Smearing bounds for a quantum plasma of two species

Point charges Z fill space on a rigid background of charge density −3/(4πr_s³), with Coulomb forces, in Hartree units. We bound the ground-state energy per particle, ε, at r_s = 0.15, 1, 8 and 30.

Species | Fixed share | Z | Mass | Statistics
A | 0.7 | 1 | 1 | Bose
B | 0.3 | 3 | 2 | Fermi, four flavours

Bounds are rounded outwards (lower ones down, upper ones up), and each species' trial energy is rounded up. Gaps come from the printed numbers.

Following Lieb and Narnhofer, smear each charge over a radius R, with a share Q(y) of it within yR. By Newton's theorem that lowers the repulsion, and with the self-energies Z²α/R added the electrostatic energy is positive. Here α = (1 + ∫₀¹Q²/y² dy)/2. The background costs ZβR²/(2r_s³) more, with β = ∫₀¹y² dQ. The best R = r_s∛(Zα/β) bounds the potential energy by −cZ^(5/3)/r_s, where c = (3/2)∛(α²β).

(a) The density ∝ (1 + 2y³)(1 − y²)/y² has Q = (6/5)y − (2/5)y³ + (3/5)y⁴ − (2/5)y⁶, so Q²/y² = 36/25 − (24/25)y² + (36/25)y³ + (4/25)y⁴ − (36/25)y⁵ + (9/25)y⁶ + (8/25)y⁷ − (12/25)y⁸ + (4/25)y¹⁰. Then 2α = 1 + 36/25 − 8/25 + 9/25 + 4/125 − 6/25 + 9/175 + 1/25 − 4/75 + 4/275 = 67124/28875, and β = 2/5 − 6/25 + 2/5 − 3/10 = 13/50. So ∛(α/β) = 1.647 and c ≤ 1.0584.

(b) The density ∝ (1 + 5y³)(1 − y⁴) has Q = (7/11)y³ + (35/22)y⁶ − (3/11)y⁷ − (21/22)y¹⁰, so Q²/y² = (49/121)y⁴ + (245/121)y⁷ − (42/121)y⁸ + (1225/484)y¹⁰ − (252/121)y¹¹ + (9/121)y¹² − (735/242)y¹⁴ + (63/121)y¹⁵ + (441/484)y¹⁸. Then 2α = 1 + 49/605 + 245/968 − 14/363 + 1225/5324 − 21/121 + 9/1573 − 49/242 + 63/1936 + 441/9196 = 97506619/78901680, and β = 21/55 + 105/88 − 7/33 − 35/44 = 749/1320. So ∛(α/β) = 1.029 and c ≤ 0.9009.

(c) The density ∝ (1 + 5y²) has Q = (1/4)y³ + (3/4)y⁵, so Q²/y² = (1/16)y⁴ + (3/8)y⁶ + (9/16)y⁸. Then 2α = 1 + 1/80 + 3/56 + 1/16 = 79/70, and β = 3/20 + 15/28 = 24/35. So ∛(α/β) = 0.9371 and c ≤ 0.9033.

The uniform ball has α = β = 3/5 and c = 9/10, the best of these. Here ⟨Z^(5/3)⟩ = 0.7 + 0.3 × 6.2403 = 2.5721, which one radius for all would raise to ∛(⟨Z²⟩²⟨Z⟩) = ∛(3.4² × 1.6) = 2.6446. Ideal Fermi seas bound the kinetic energy by (0.3 × 0.11401)/r_s² = 0.034203/r_s². From above, fermions take the best of a Fermi sea, a polarized one and a polarized determinant of Gaussians on a bcc lattice while bosons take a Bogoliubov state or a bcc crystal of Gaussians. The species are either mixed but independent, or apart in neutral domains, and the table has each one's energy per particle.

r_s | 0.15 | 1 | 8 | 30
ε ≥, uniform balls of one radius | −14.35 | −2.346 | −0.2970 | −0.07930
ε ≥, (a) | −16.63 | −2.689 | −0.3398 | −0.09071
ε ≥, (b) | −13.93 | −2.284 | −0.2892 | −0.07721
ε ≥, (c) | −13.97 | −2.290 | −0.2899 | −0.07741
ε ≥, uniform balls with R ∝ ∛Z | −13.92 | −2.281 | −0.2889 | −0.07713
A mixed | −1.17 (Bogoliubov) | −0.229 (Bogoliubov) | −0.0415 (crystal) | −0.01662 (crystal)
B mixed | −7.42 (sea) | −3.238 (crystal) | −0.5159 (crystal) | −0.14544 (crystal)
ε ≤, mixed | −3.04 | −1.131 | −0.1838 | −0.05526
A apart | −1.46 (Bogoliubov) | −0.293 (Bogoliubov) | −0.0469 (crystal) | −0.02072 (crystal)
B apart | −7.69 (sea) | −3.753 (crystal) | −0.6175 (crystal) | −0.17517 (crystal)
ε ≤, apart | −3.32 | −1.331 | −0.2180 | −0.06705
best gap/(0.9⟨Z^(5/3)⟩/r_s) | 69% | 41% | 25% | 13%